A quantum dot of 23 unit cubes in three layers

Layer 1:
· · A ·
B C D ·
E F G ·

Layer 2:
· H I ·
J K L M
N · O ·

Layer 3:
· · · ·
P Q R S
T U V W

Layers are stacked along z, with x to the right and y up the page. Bound the lowest eigenvalue λ of the continuum −∇² in the union of A to W, with ψ = 0 on its surface. Where is the coarse lower bound's slack?

Bounds are rounded outwards (lower ones down, upper ones up). Gaps come from the printed bounds.

Enlarging the dot lowers λ, so the enclosing 4×3×3 box gives λ ≥ π²(1/16 + 1/9 + 1/9) ≥ 2.810. The ball of the same volume 23, with a radius just under 1.7642, lies lower too (Faber–Krahn), so λ ≥ π²/1.7642² ≥ 3.171. Along a wall-to-wall chord of length ℓ, the kinetic energy is at least π²/ℓ² per unit probability. Summed over the axis-parallel chords through a point, 1/ℓ² is 1/16 + 1/9 + 1/9 = 41/144 in L; 1/9 + 1/9 + 1/9 = 1/3 in D and G; 1/16 + 1/9 + 1/4 = 61/144 in J, K, P, Q, R, T and V; 1/9 + 1/9 + 1/4 = 17/36 in B, C and E; 1/16 + 1/4 + 1/4 = 9/16 in S; 1/9 + 1/4 + 1/4 = 11/18 in I; and no less in A, F, H, M, N, O, U and W. So λ ≥ 41π²/144 ≥ 2.810.

A plane section, which costs at least its own lowest level (certified separately), can replace two of the chords. Each cube then pays for its section and for the chord normal to it.

normal | sections and their lower bounds | a cheapest cube | λ ≥
x | ADGILORV 2.72; BEJNPT 3.56; CFHKQU 7.41; MSW 9.58 | L: 2.72 + π²/16 | 3.33
y | BCDJKLMPQRS 1.94; EFGNOTUVW 7.84; AHI 9.58 | D: 1.94 + π²/9 | 3.03
z | PQRSTUVW 3.08; ABCDEFG 3.47; HIJKLMNO 4.13 | P: 3.08 + π²/9 | 4.17

The inscribed 3×1×3 box BCDJKLPQR gives λ ≤ 11π²/9 ≤ 12.07. A better trial state mixes the normalized ground states of four boxes, each extended by zero: u₁ on BCDJKLPQR (3×1×3, level 12.07), u₂ on PQRSTUVW (4×2×1, level 12.96), u₃ on DGLORV (1×2×3, level 13.44) and u₄ on HIKL (2×2×1, level 14.81). Where they overlap, (∫uᵢuⱼ, ∫∇uᵢ·∇uⱼ) is (0.191, 0.801) for u₁u₂; (0.214, 1.01) for u₁u₃; (0.348, 1.63) for u₁u₄; (0.207, 0.868) for u₂u₃; (0.136, 0.151) for u₃u₄. These are rounded to the safe side, and ψ = 10u₁ + 6u₂ + 7u₃ + 5u₄ has ∫ψ² ≥ 324.588 and ∫|∇ψ|² ≤ 3186.372, so λ ≤ 9.817.

Hersch's method gives each shared face its own number p, and adds p∫ψ² over that face to the energy on one side and −p∫ψ² on the other, which changes nothing in total. Each cube then separates into intervals with these Robin coefficients at their ends (∞ at walls), and λ is at least the lowest cube's level. The table gives each interval's two coefficients and its ground state, with rounded constants and coordinates measured within the cube, and adds up the exact levels, each rounded down.

cube | x ends: ground state | y | z | level ≥
A | (∞, ∞): sin(πx) | (−1.5, ∞): sinh(1.29(1−y)) | (∞, −1.6): sinh(1.43z) | 9.86 − 1.66 − 2.04 = 6.16
B | (∞, −0.8): sin(0.759x) | (0.9, ∞): sin(1.99(1−y)) | (∞, −0.4): sin(1.26z) | 0.57 + 3.97 + 1.59 = 6.13
C | (0.8, −0.7): sinh(0.668x + 1.2) | (1.8, ∞): sin(2.25(1−y)) | (∞, −0.4): sin(1.26z) | −0.45 + 5.04 + 1.59 = 6.18
D | (0.7, ∞): sin(1.92(1−x)) | (1.1, 1.5): cos(1.45y − 0.65) | (∞, −0.9): sin(0.542z) | 3.68 + 2.10 + 0.29 = 6.07
E | (∞, 0): sin(πx/2) | (∞, −0.9): sin(0.542y) | (∞, 0.5): sin(1.84z) | 2.46 + 0.29 + 3.37 = 6.12
F | (0, −0.7): cosh(0.948x) | (∞, −1.8): sinh(1.68y) | (∞, ∞): sin(πz) | −0.90 − 2.82 + 9.86 = 6.14
G | (0.7, ∞): sin(1.92(1−x)) | (∞, −1.1): sinh(0.553y) | (∞, 0.2): sin(1.69z) | 3.68 − 0.31 + 2.85 = 6.22
H | (∞, −0.5): sin(1.17x) | (−2.3, ∞): sinh(2.25(1−y)) | (∞, ∞): sin(πz) | 1.35 − 5.06 + 9.86 = 6.15
I | (0.5, ∞): sin(1.84(1−x)) | (−1.6, ∞): sinh(1.43(1−y)) | (1.6, ∞): sin(2.20(1−z)) | 3.37 − 2.04 + 4.83 = 6.16
J | (∞, −0.9): sin(0.542x) | (1.8, ∞): sin(2.25(1−y)) | (0.4, 0.4): cos(0.866z − 0.43) | 0.29 + 5.04 + 0.74 = 6.07
K | (0.9, −0.6): sinh(0.467x + 0.58) | (∞, 2.3): sin(2.35y) | (0.4, 0.5): cos(0.914z − 0.41) | −0.22 + 5.50 + 0.83 = 6.11
L | (0.6, 2.5): sin(1.44(1−x) + 0.52) | (1.7, 1.6): cos(1.60y − 0.82) | (0.9, 0.8): cos(1.22z − 0.64) | 2.07 + 2.56 + 1.48 = 6.11
M | (−2.5, ∞): sinh(2.46(1−x)) | (∞, ∞): sin(πy) | (∞, 0.1): sin(1.63z) | −6.08 + 9.86 + 2.66 = 6.44
N | (∞, ∞): sin(πx) | (∞, −1.8): sinh(1.68y) | (−0.5, −0.4): cosh(0.987(1−z) − 0.43) | 9.86 − 2.82 − 0.98 = 6.06
O | (∞, ∞): sin(πx) | (∞, −1.7): sinh(1.55y) | (−0.2, −0.8): cosh(1.10z − 0.18) | 9.86 − 2.42 − 1.22 = 6.22
P | (∞, −0.8): sin(0.759x) | (0.9, ∞): sin(1.99(1−y)) | (−0.4, ∞): sin(1.26(1−z)) | 0.57 + 3.97 + 1.59 = 6.13
Q | (0.8, −0.5): sinh(0.302x + 0.40) | (1.6, ∞): sin(2.20(1−y)) | (−0.5, ∞): sin(1.17(1−z)) | −0.10 + 4.83 + 1.35 = 6.08
R | (0.5, 1.2): cos(1.19x − 0.40) | (1, ∞): sin(2.03(1−y)) | (−0.8, ∞): sin(0.759(1−z)) | 1.41 + 4.11 + 0.57 = 6.09
S | (−1.2, ∞): sinh(0.790(1−x)) | (1.3, ∞): sin(2.12(1−y)) | (−0.1, ∞): sin(1.50(1−z)) | −0.63 + 4.49 + 2.26 = 6.12
T | (∞, 0.1): sin(1.63x) | (∞, −0.9): sin(0.542y) | (0.4, ∞): sin(1.79(1−z)) | 2.66 + 0.29 + 3.20 = 6.15
U | (−0.1, −1.1): cosh(1.31x − 0.077) | (∞, −1.6): sinh(1.43y) | (∞, ∞): sin(πz) | −1.71 − 2.04 + 9.86 = 6.11
V | (1.1, 1.8): cos(1.51x − 0.63) | (∞, −1): y | (0.8, ∞): sin(1.96(1−z)) | 2.26 + 3.83 = 6.09
W | (−1.8, ∞): sinh(1.68(1−x)) | (∞, −1.3): sinh(0.978y) | (∞, ∞): sin(πz) | −2.82 − 0.96 + 9.86 = 6.08

Hence λ ≥ 6.06, set by N, which beats the planes' 4.17. Subdividing tightens this. Each row below uses the optimal p on its grid for the lower bound, and Rayleigh–Ritz with piecewise triquadratic functions for the upper one. Graded parts grow as 1:3:5 from both ends.

parts per side | numbers p | functions | lower | upper | gap/upper | time
1 | 38 | 77 | 6.14 | 7.64 | 20% | 10 ms
2 equal | 428 | 1011 | 6.50 | 7.44 | 13% | 70 ms
4 equal | 3920 | 9863 | 6.87 | 7.34 | 6.4% | 1.6 s
4 graded | 3920 | 9863 | 6.99 | 7.31 | 4.4% | 1.5 s
6 graded | 13788 | 35387 | 7.12 | 7.29 | 2.3% | 21 s

With undivided cubes, the best p makes all 23 levels equal, and their Lagrange multipliers act as probabilities. On the best trial state the 23 inequalities have a total slack of 7.29 − 6.14 ≈ 1.2. The shares, uncertified, are:

cube | multiplier | trial probability | slack
L | 27.1% | 30.6% | 29.1%
K | 16.3% | 14.5% | 17.5%
R | 8.2% | 10.4% | 5.3%
D | 7.1% | 8.3% | 5.6%
C | 5.9% | 5.1% | 7.4%
Q | 5.3% | 5.0% | 7.2%
O | 3.8% | 4.0% | 2.6%
V | 3.9% | 4.0% | 3.8%
I | 4.3% | 3.9% | 4.7%
J | 2.5% | 1.8% | 2.7%
H | 2.8% | 1.8% | 1.7%
G | 1.7% | 1.8% | 2.3%
M | 1.6% | 1.5% | 2.1%
S | 1.4% | 1.5% | 1.7%
U | 1.5% | 1.0% | 1.4%
A | 1.2% | 1.0% | 1.1%
F | 1.5% | 0.9% | 1.2%
P | 0.9% | 0.8% | 0.4%
B | 1.0% | 0.8% | 0.4%
W | 0.5% | 0.4% | 0.6%
N | 0.6% | 0.3% | 0.4%
the other two together | 0.9% | 0.6% | 0.8%